Rotational levels of ¹²⁰Sn¹²C up to J = 80

For the ³Σ⁻ state of ¹²⁰Sn¹²C, with electron spin ignored, let ρ = r/(2.112 Å) > 0 be the scaled bond length and z = 1 − 1/ρ. At rotational quantum number J, in cm⁻¹,

H_J = 0.3465(−d²/dρ² + J(J + 1)/ρ²) + V, V = 275600z² − 261000z³ − 249000z⁴ − 328000z⁵ + 7100000z⁶.

The constant B = 0.3465 belongs to the reduced mass 10.908 u. V was fitted to B3LYP/def2-TZVPP energies from 1.86 to 2.51 Å (rms error 2 cm⁻¹ about its unrounded minimum) and made to keep a single well outside that range; the rounded numbers define H_J.

Bound the lowest eigenvalue E(J) for J ≤ 80, and the rotational constant B₀ = 0.3465⟨1/ρ²⟩ of the J = 0 state. All claims are about this model, not about experiment.

Bounds, including the coefficients of linear ones, the range of B₀'s percentage change and any figure marked "at least", are rounded outwards (lower ones down, upper ones up). Gaps and percentages come from the printed numbers.

By Sturm's theorem V ≥ 217850(z − 0.00027)² − 0.08 for all z < 1. The right side is Kratzer's potential, 217850/ρ² − 435582.4/ρ + 217732.3. Its 1/ρ² term joins the centrifugal one, leaving a Coulomb problem at any J. With g = 217850/0.3465 = 628715.729 and n = ½ + √(g + (J + ½)²),

E(J) ≥ 217850·0.99973²·(1 − g/n²) − 0.08.

At J = 0, n = 793.416123 and E ≥ 274.3; at J = 80, n = 797.491831 and E ≥ 2491.3. The curve 217000z², also under V and with its own g = 626262.626, gives a lower bound β on the next level when n is raised by 1.

Trial functions ρ^p exp(−bρ) have rational moments. For J = 0 take p = 891.7 and b = 890, so that (1783.4 − k)⟨zᵏ⁺¹⟩ = (3.4 − 2k)⟨zᵏ⟩ + k⟨zᵏ⁻¹⟩ and ⟨z⟩ = 0.00191, ⟨z²⟩ = 0.000562539, ⟨z³⟩ = 1.95×10⁻⁶, ⟨z⁴⟩ = 9.45×10⁻⁷, ⟨z⁵⟩ = 1.94×10⁻⁹ and ⟨z⁶⟩ = 2.65×10⁻⁹. The kinetic energy is 0.3465·890²/1782.4 = 153.985 and ⟨V⟩ = 155.036 − 0.509 − 0.235 − 0.001 + 0.019. The sum ε, rounded up below, is an upper bound, and with the variance σ² Temple's lower bound is ε − σ²/(β − ε).

J | Kratzer's bound | p | b | ε | σ² | β | Temple's bound
0 | 274.3 | 891.7 | 890 | 308.30 | 72.8 | 820.3 | 308.15
20 | 419.4 | 890.2 | 888 | 453.27 | 73.4 | 964.9 | 453.12
40 | 839.7 | 888.55 | 885 | 873.52 | 73.9 | 1383.9 | 873.36
60 | 1532.1 | 885.8 | 880 | 1566.48 | 75.0 | 2074 | 1566.32
80 | 2491.3 | 883.95 | 875 | 2527.93 | 74.7 | 3030.1 | 2527.77

At J = 80 the gap between the bounds, relative to the rotational energy 2220, is 1.7% with Kratzer's curve (200 ms) and 0.0072% with Temple's (60 ms, given β). Mixing in the powers ρ^(p−2) to ρ^(p+2) gives [2527.882580, 2527.882627], or 2.1×10⁻⁶% (6 ms, given β, p and b), and with ρ^(p−4) to ρ^(p+4) the gap is 4.5×10⁻⁸% (7 ms). Those nine functions give 308.254303 ≤ E(0) ≤ 308.254305, 453.229379 ≤ E(20) ≤ 453.229380, 873.474502 ≤ E(40) ≤ 873.474503, 1566.435116 ≤ E(60) ≤ 1566.435117 and 2527.882620 ≤ E(80) ≤ 2527.882621.

H_J is linear in λ = J(J + 1), so E is a minimum of linear functions and concave in λ. It lies above the chord from λ = 0 to 6480, and below the line given by the J = 0 trial function, whose ⟨1/ρ²⟩ is 1780²/(1783.4·1782.4). For all 81 values of J at once,

308.254 + 0.342535λ ≤ E(J) ≤ 308.3 + 0.345374λ.

At J = 40 (λ = 1640) this reads 870.0114 ≤ E ≤ 874.71336. The chord loses 3.5 there, against 34 for Kratzer's curve.

B₀ is the slope at λ = 0, so it lies between the slopes of the chords on either side. The operator is just as well defined for the unphysical λ = ±¼. Thirteen functions give E ≥ 308.167963469 at λ = −¼, E ≤ 308.254304001 at 0 and E ≥ 308.340644475 at ¼, so 0.34536189 ≤ B₀ ≤ 0.34536213. Zero-point motion thus changes the rotational constant of ¹²⁰Sn¹²C by −0.3285% to −0.3283%. Dunham's first-order estimate, with ω = 2√(0.3465·275600) and a₁ = −261000/275600 − 2, is B + 3B²(1 + a₁)/ω = 0.34536531, too high by at least 3.1×10⁻⁶.

Concavity also makes the rigid rotor E(0) + B₀λ an upper bound. Its certified excess, beside the usual centrifugal estimate (0.3465²/275600)λ², is:

J | excess | estimate
20 | [0.07691, 0.07703] | 0.0768468
40 | [1.17329, 1.17370] | 1.17170
60 | [5.84370, 5.84459] | 5.83565
80 | [18.3167, 18.3183] | 18.2927

At J = 80 the estimate is too low by at least 0.024.

Gaps and ratios use the printed bounds unless stated. Intermediate decimals and uncertified values are each rounded from full precision.